Hydrogen in a hard sphere with a cubic field and a transverse electric field

In atomic units and without spin, H = ½p² − 1/r + 0.002(x⁴ + y⁴ + z⁴ − 3x²y² − 3y²z² − 3z²x²) + 0.06x in the continuum ball r < 4, with ψ = 0 at its wall. Enclose E, the lowest level with even parity in y and even parity in z. Levels are counted within that sector.

Bounds are rounded outwards (lower ones and floors down, upper ones up). Gaps come from the printed numbers.

Split off U = 0.002(x⁴ + y⁴ + z⁴ − 3x²y² − 3y²z² − 3z²x²) + 0.06x, which is at least −128/375 − 0.24 = −218/375 in the ball. The rest separates, and local energies bound its first levels:
level | orbital (m) | at least | with U = −218/375
1 | 1s | −0.4833 | −1.0647
2 | 2p (1) | 0.1435 | −0.4379
3 | 2s | 0.4202 | −0.1612
4 | 3d (0) | 0.6213 | 0.0399
5 | 3d (2) | 0.6213 | 0.0399
6 | 4f (1) | 1.1430 | 0.5616

Try f = (4 − r)Y(0, 0), where Y(ℓ, m) are normalized spherical harmonics with Condon–Shortley signs, taken real and going as cos mφ.
  (x⁴ + y⁴ + z⁴ − 3x²y² − 3y²z² − 3z²x²)Y(0, 0) = r⁴[(√35/21)Y(4, 4) + (1/3)Y(4, 0)], and ⟨r⁴⟩ = 640/21.
  xY(0, 0) = r[−(√3/3)Y(1, 1)], and ⟨r⟩ = 2.
With ⟨½p²⟩ = 5/16 and ⟨1/r⟩ = 5/8, E ≤ 0.3125 − 0.625 ≤ −0.3125, and the variance is 0.1830. Temple's bound E ≥ ⟨H⟩ − variance/(ρ − ⟨H⟩) needs a floor ρ under level 2 but above ⟨H⟩, and −0.4379 is too low.

To raise it, replace U by sU − (218/375)(1 − s), so that every level rises with s. A floor ρ for one level then stays valid at larger s. There, each negative root of (H − ρ)v = μ(H − ρ)²v in a basis gives a floor ρ + 1/μ for one of the levels below (Lehmann). With 308 polynomials, and each s chosen beforehand from their Ritz values:
s | floor used | new floors, from level 1 | seconds, given the matrices
0.8 | 0.5616 for level 6 | −0.6024, 0.0153, 0.3079, 0.5227, 0.5249 | 0.04
1 | 0.5227 for level 4 | −0.4878, 0.1253, 0.4261 | 0.04
With ρ = 0.1253 as the floor for level 2, the single function f gives about −0.31250 − 0.1830/0.4378, so E ≥ −0.74. Four orthogonal functions, each normalized, do better:
function | row of H | row of H² | coefficient
(4 − r)Y(0, 0) | −0.313, 0.331, −0.074, 0 | 0.2807, 0.0063, −0.0081, −0.0403 | 5
(4 − r)(r − 2)Y(0, 0) | 0.331, 0.438, −0.049, −0.063 | 0.0063, 0.9406, −0.0827, −0.1731 | −1
r(4 − r)Y(1, 1) | −0.074, −0.049, 0.219, 0.315 | −0.0081, −0.0827, 0.2370, 0.9431 | 4
r(4 − r)(r − 5/2)Y(1, 1) | 0, −0.063, 0.315, 1.481 | −0.0403, −0.1731, 0.9431, 4.5202 | −1
That mixture has ⟨H⟩ ≈ −10.926/43 ≈ −0.254, ⟨H²⟩ ≈ 9.0569/43 ≈ 0.2106 and variance 0.146, so −0.64 ≤ E ≤ −0.25.

Lehmann's lower bound is Temple's for the best mixture. Here it and Ritz's upper bound use polynomials in r, x, y and z that vanish at the wall, and Δ ≈ 0.613 is the distance to level 2.
degree | functions | Lehmann from −0.4379 | Lehmann from 0.1253 | Ritz | gap/Δ | seconds, given the matrices
1 | 1 | no bound | −0.74 | −0.31 | 0.70 | 0.006
2 | 3 | −45 | −0.66 | −0.44 | 0.36 | 0.005
3 | 7 | −1.7 | −0.565 | −0.481 | 0.14 | 0.005
4 | 13 | −0.61 | −0.4957 | −0.4871 | 0.014 | 0.006
5 | 22 | −0.4973 | −0.48840 | −0.48769 | 0.0012 | 0.007
7 | 50 | −0.487762 | −0.4877467 | −0.4877455 | 2.0e-6 | 0.008
9 | 95 | −0.4877483 | −0.48774579 | −0.48774558 | 3.4e-7 | 0.01

The best function has ⟨x⁴ + y⁴ + z⁴ − 3x²y² − 3y²z² − 3z²x²⟩ ≈ −0.176 (f has 0) and ⟨x⟩ ≈ −0.145 (f has 0), and its largest weights are 0.99305 on Y(0, 0), 0.00685 on Y(1, 1), 4.4e-5 on Y(4, 0), 3.2e-5 on Y(4, 4) and 1.8e-5 on Y(2, 2) (uncertified).

Scaling the applied fields:
factor | steps in s | level 2's floor before | after | lower | upper
0.1 | 0 | 0.0853 | 0.0853 | −0.483311 | −0.483309
0.3 | 1 | −0.0309 | 0.1417 | −0.483667 | −0.483665
0.7 | 2 | −0.2635 | 0.1342 | −0.485453 | −0.485452
1 | 2 | −0.4379 | 0.1253 | −0.487746 | −0.487745
1.3 | 3 | −0.6123 | 0.1139 | −0.490874 | −0.490873